Sturmian bounds for Be₂H₅¹²⁺ as a piece of the face-centred cubic lattice

Nuclei 1–7, of charges 1, 4, 1, 1, 4, 1, 1, are fixed at (0,0,0), (0,0,2), (0,1,1), (1,1,2), (2,0,2), (2,1,1) and (2,2,2), in units of 0.5/√2. An electron in ℝ³, at distances r₁, …, r₇ from them, has H = −½Δ − 1/r₁ − 4/r₂ − 1/r₃ − 1/r₄ − 4/r₅ − 1/r₆ − 1/r₇ in atomic units. We enclose its ground energy E.

Bounds are rounded outwards (lower ones down, upper ones up), and the ratios Mv/v up for E's lower bound and down for its upper one. Gaps and percentages of −E come from the printed bounds.

The point group is C₁, and no two sites are equivalent. The table gives the distances Rᵢⱼ, the potential of the other charges Zⱼ, and ⟨H⟩ (rounded up) in each nucleus's own 1s orbital. Distances, overlaps and matrices are shown rounded, but used unrounded.
site | to 1 | to 2 | to 3 | to 4 | to 5 | to 6 | to 7 | Σ Zⱼ/Rᵢⱼ | 1s energy
1 | 0 | 0.707 | 0.5 | 0.866 | 1 | 0.866 | 1.22 | 14.8 | −9.82
2 | 0.707 | 0 | 0.5 | 0.5 | 0.707 | 0.866 | 1 | 13.2 | −20.9
3 | 0.5 | 0.5 | 0 | 0.5 | 0.866 | 0.707 | 0.866 | 19.2 | −10.5
4 | 0.866 | 0.5 | 0.5 | 0 | 0.5 | 0.5 | 0.5 | 23.2 | −11.1
5 | 1 | 0.707 | 0.866 | 0.5 | 0 | 0.5 | 0.707 | 13.2 | −20.9
6 | 0.866 | 0.866 | 0.707 | 0.5 | 0.5 | 0 | 0.5 | 19.2 | −10.5
7 | 1.22 | 1 | 0.866 | 0.5 | 0.707 | 0.5 | 0 | 15.6 | −9.95
Site 2 gives E ≤ −20.9, and merging all 13 units of charge gives E ≥ −84.5.

In the inner product of −½Δ + k²/2, k/rᵢ = Σₙ Pᵢₙ/n, where Pᵢₙ projects on the n² Sturmians of shell n about site i (hydrogen orbitals, all with exponent k). So H ≥ −k²/2 exactly when K = Σ ZᵢPᵢₙ/n is at most k (Birman–Schwinger). Past shell N, replacing 1/n by 1/(N+1) raises K and gives a lower bound on E, while replacing it by 0 gives an upper bound. As Σₙ Pᵢₙ = 1, either leaves a finite matrix.

For N = 1, K ≤ 6.5 + ½Σ ZᵢPᵢ₁, and that sum's nonzero eigenvalues are those of Mᵢⱼ = S(Rᵢⱼ)Zⱼ, with the overlap S(R) = (1+kR)e^(−kR). For a positive v, the top one lies between the least and greatest (Mv)ᵢ/vᵢ (Collatz–Wielandt). At k = 8.7, S(0.5) = 0.069, S(0.707) = 0.015, S(0.866) = 0.0046, S(1) = 0.0016 and the rest are under 0.0005. Here are M and a v:
M | 1 | 2 | 3 | 4 | 5 | 6 | 7 | v | Mv/v
1 | 1 | 0.061 | 0.069 | 0.005 | 0.006 | 0.005 | <0.001 | 1 | 1.146
2 | 0.015 | 4 | 0.069 | 0.069 | 0.061 | 0.005 | 0.002 | 1 | 4.221
3 | 0.069 | 0.276 | 1 | 0.069 | 0.018 | 0.015 | 0.005 | 1 | 1.453
4 | 0.005 | 0.276 | 0.069 | 1 | 0.276 | 0.069 | 0.069 | 1 | 1.765
5 | 0.002 | 0.061 | 0.005 | 0.069 | 4 | 0.069 | 0.015 | 1 | 4.221
6 | 0.005 | 0.018 | 0.015 | 0.069 | 0.276 | 1 | 0.069 | 1 | 1.453
7 | <0.001 | 0.006 | 0.005 | 0.069 | 0.061 | 0.069 | 1 | 1 | 1.211
So K ≤ 6.5 + 4.221/2 ≤ 8.7, and E ≥ −37.845.
For the upper bound, K ≥ Σ ZᵢPᵢ₁. At k = 4.9, S(0.5) = 0.298, S(0.707) = 0.140, S(0.866) = 0.075, S(1) = 0.044 and S(1.22) = 0.017. Here are M and a v:
M | 1 | 2 | 3 | 4 | 5 | 6 | 7 | v | Mv/v
1 | 1 | 0.559 | 0.298 | 0.075 | 0.176 | 0.075 | 0.017 | 1 | 5.660
2 | 0.140 | 4 | 0.298 | 0.298 | 0.559 | 0.075 | 0.044 | 5 | 4.923
3 | 0.298 | 1.191 | 1 | 0.298 | 0.301 | 0.140 | 0.075 | 2 | 5.502
4 | 0.075 | 1.191 | 0.298 | 1 | 1.191 | 0.298 | 0.298 | 3 | 5.490
5 | 0.044 | 0.559 | 0.075 | 0.298 | 4 | 0.298 | 0.140 | 5 | 4.923
6 | 0.075 | 0.301 | 0.140 | 0.298 | 1.191 | 1 | 0.298 | 2 | 5.502
7 | 0.017 | 0.176 | 0.075 | 0.298 | 0.559 | 0.298 | 1 | 1 | 6.328
So K reaches 4.923 ≥ 4.9, and E ≤ −12.005.

More shells, with k tuned, give these bounds in interval arithmetic.
N | functions | tail 13/(N+1) | lower | upper | gap/(−E) | time
1 | 7 | 13/2 | −36.6 | −12.2 | 106% | 30 ms
2 | 35 | 13/3 | −26.5 | −17.3 | 40% | 20 ms
3 | 98 | 13/4 | −24.2 | −21.0 | 14% | 30 ms
4 | 210 | 13/5 | −23.6 | −22.4 | 5.2% | 60 ms
6 | 637 | 13/7 | −23.32 | −22.96 | 1.6% | 0.3 s
8 | 1428 | 13/9 | −23.25 | −23.08 | 0.74% | 2.0 s
9 | 1995 | 13/10 | −23.24 | −23.10 | 0.61% | 3.8 s
From N = 6 to 9 the gap falls like N^−2.3. The upper bound passes site 2's −20.9 by N = 3. An uncertified Ritz calculation in 373 Gaussians gives −23.18.

A cut only misprices the weight beyond it. Here, uncertified, are the N = 9 trial state's weights ⟨Pᵢₙ⟩ in percent, the Gaussians' ⟨1/rᵢ⟩ = −∂E/∂Zᵢ, and the same derivative of the N = 2 lower bound.
site | n=1 | 2 | 3 | 4 | 5 | 6 | n>6 | ⟨1/rᵢ⟩ | at N=2
1 | 1.2 | 9.7 | 29.6 | 33.9 | 13.2 | 4.0 | 8.4 | 1.29 | 2.09
2 | 37.5 | 27.0 | 20.1 | 9.2 | 2.4 | 1.3 | 2.5 | 2.79 | 4.13
3 | 7.1 | 28.1 | 36.3 | 15.6 | 5.0 | 2.4 | 5.5 | 1.77 | 2.30
4 | 23.0 | 45.6 | 22.0 | 3.5 | 2.4 | 1.1 | 2.4 | 2.48 | 2.66
5 | 38.0 | 27.2 | 19.9 | 8.8 | 2.3 | 1.3 | 2.5 | 2.81 | 4.15
6 | 7.2 | 28.5 | 36.3 | 15.3 | 4.9 | 2.3 | 5.5 | 1.78 | 2.30
7 | 1.8 | 12.4 | 32.3 | 31.0 | 10.6 | 3.7 | 8.2 | 1.36 | 2.11
So ⟨−½Δ⟩ ≈ −23.18 + 1.29 + 4×2.79 + 1.77 + 2.48 + 4×2.81 + 1.78 + 1.36 ≈ 7.9. Cutting only some sites from 6 shells to 2 drops the lower bound from −23.32 to −23.91 for {2} (2.6% of −E), −23.90 for {5} (2.5%), −23.68 for {1} (1.6%), −23.66 for {7} (1.5%), −23.52 for {3} (0.87%), −23.52 for {6} (0.87%) and −23.41 for {4} (0.39%).

Multiplying every length by t, at N = 6, with the nuclear repulsion U ≥ 98.87/t:
t | E | gap/(−E) | E + U at least
0.25 | [−51.498, −51.416] | 0.16% | 343
0.5 | [−35.95, −35.80] | 0.42% | 161
0.75 | [−28.06, −27.82] | 0.86% | 103
1 | [−23.32, −22.96] | 1.6% | 75.5
1.25 | [−20.23, −19.68] | 2.8% | 58.8
1.5 | [−18.14, −17.32] | 4.7% | 47.7
2 | [−15.8, −14.1] | 12% | 33.6
E rises with t (Lieb–Simon), so each row's lower bound holds out to the next, starting from −84.5 at t = 0. That keeps E + U above Be³⁺'s −8 for all t ≤ 2.